A random-field ferromagnet on the kagome lattice, repeating every 27 sites

The infinite kagome lattice consists of the integer points (x, y) with x and y not both even, with metric R² = x² + xy + y². Spins σ = ±1 have H = −Σ J σσ′ − Σ η σ, with bonds on the pairs at R² = 1. The couplings have periods (6,0) and (0,6). A cell's sites are a (1,0), b (3,0), c (5,0), d (0,1), e (1,1), f (2,1), g (3,1), h (4,1), i (5,1), j (1,2), k (3,2), l (5,2), m (0,3), n (1,3), o (2,3), p (3,3), q (4,3), r (5,3), s (1,4), t (3,4), u (5,4), v (0,5), w (1,5), x (2,5), y (3,5), z (4,5), A (5,5). Two letters name a bond, which may cross into the next cell. Unless listed, J = 1 and η = 0.

Sample 1: η = −1 on e, f, s; η = 1 on g, i, n, o, A; η = 2 on l; η = −3 on k, m, y; η = 3 on h, v, x, z; η = −4 on c, d; η = 4 on p, t, u, w.
Sample 2: η = −1 on n, s; η = 1 on w; η = −3 on a, e, f; η = 3 on d; η = −4 on p; η = 4 on x, y.
Sample 3: η = −1 on e, g, j; η = 1 on l, w; η = −2 on h; η = 2 on p, t; η = 3 on c, A; η = −4 on b; η = 4 on o, r, s.
Sample 4: η = −1 on s, x, A; η = 1 on e, g, y; η = −2 on r, u; η = 2 on c, h, p; η = −3 on a, f, k, l; η = 3 on o; η = −4 on j, n, q, t; η = 4 on d.

Bound each sample's ground-state energy per cell, E₀, over all configurations of the infinite lattice.

Per cell, E = −S + 2W, where S is the sum of the strengths |J| and |η|, and W is that sum over the broken (positive) terms. A path of bonds between opposite fields, written [a…b], must break a bond or an end's field. If such paths are weighted so that those through each term add to at most its strength, their total weight is at most W. Those tried here repeat no letter and have at most 6 terms.

Sample 1 has S = 109. Its shortest candidates have 3 terms ([cA], [ch], [ci], [cv], [di], [dl], [fg], [gk], [hk], [ko], [kp], [mn], [mu], [ns], [os], [sv], [sw], [ty], [xy], [yz]), and the best weights give W ≥ 15. Breaking ch, cv, cA, dl, hk, ko, kp, mn, mu, ty, xy, yz, g, i, s in every cell (a single letter is a field) would pay for these, but gives [cih] no break. Allowing up to 4, 5 terms (72, 201 candidates) gives 19, 20.
The certificate puts weight 1 on [ch], [ci], [cv], [cA], [dl], [fg], [hk], [ko], [kp], [mn], [mu], [sw], [ty], [xy], [yz], [daw], [dih], [mru], [deax], [efbz]. So E₀ ≥ −109 + 2·20 = −69.
Setting σ = +1 on the whole cell breaks c, d, e, f, k, m, s, y, so W = 20 and E₀ = −69. The shortest paths proved 75% of W.

Sample 2 has S = 81. Its shortest candidates have 3 terms ([ad], [aw], [ax], [de], [sw]), and the best weights give W ≥ 4. Breaking ad, ax, de, w in every cell would pay for these, but gives [awx] no break. Allowing up to 4, 5, 6 terms (19, 49, 119 candidates) gives 7, 9, 10.
The certificate puts weight 1 on [ad], [ax], [aw], [de], [fby], [ptx], [swx], [pqty], [dihgf], [nmuzy]. So E₀ ≥ −81 + 2·10 = −61.
Setting σ = +1 only on x, y breaks ax, by, tx, ty, wx, yz, d, w, so W = 10 and E₀ = −61. The shortest paths proved 40% of W.

Sample 3 has S = 87. Its shortest candidate has 3 terms ([ch]), and the best weights give W ≥ 1. Breaking ch in every cell would pay for it, but gives [bzA] no break. Allowing up to 4, 5, 6 terms (16, 75, 254 candidates) gives 7, 8, 9.
The certificate puts weight 1 on [ch], [bzA], [byt], [eaw], [hil], [jmr], [bgko], [ghkp], [bfjno]. So E₀ ≥ −87 + 2·9 = −69.
Setting σ = +1 on the whole cell breaks b, e, g, h, j, so W = 9 and E₀ = −69. The shortest paths proved 11% of W.

Sample 4 has S = 105. Its shortest candidates have 3 terms ([ad], [ae], [cA], [dl], [ef], [ej], [fg], [gk], [hk], [ko], [kp], [no], [os], [pq], [pt], [ty], [xy]), and the best weights give W ≥ 12. Breaking ad, cA, dl, hk, ko, no, os, e, g, p, y in every cell would pay for these, but gives [aed] no break. Allowing up to 4 terms (63 candidates) gives 16.
The certificate puts weight 1 on [ad], [ae], [dl], [fg], [hk], [ko], [no], [os], [pt], [pq], [ty], [cvA], [cAu], [def], [dil], [hgk]. So E₀ ≥ −105 + 2·16 = −73.
Setting σ = +1 only on d breaks ad, de, di, dl, c, e, g, h, o, p, y, so W = 16 and E₀ = −73. The shortest paths proved 75% of W.

All this took 0.2 s, with the cell's paths already listed.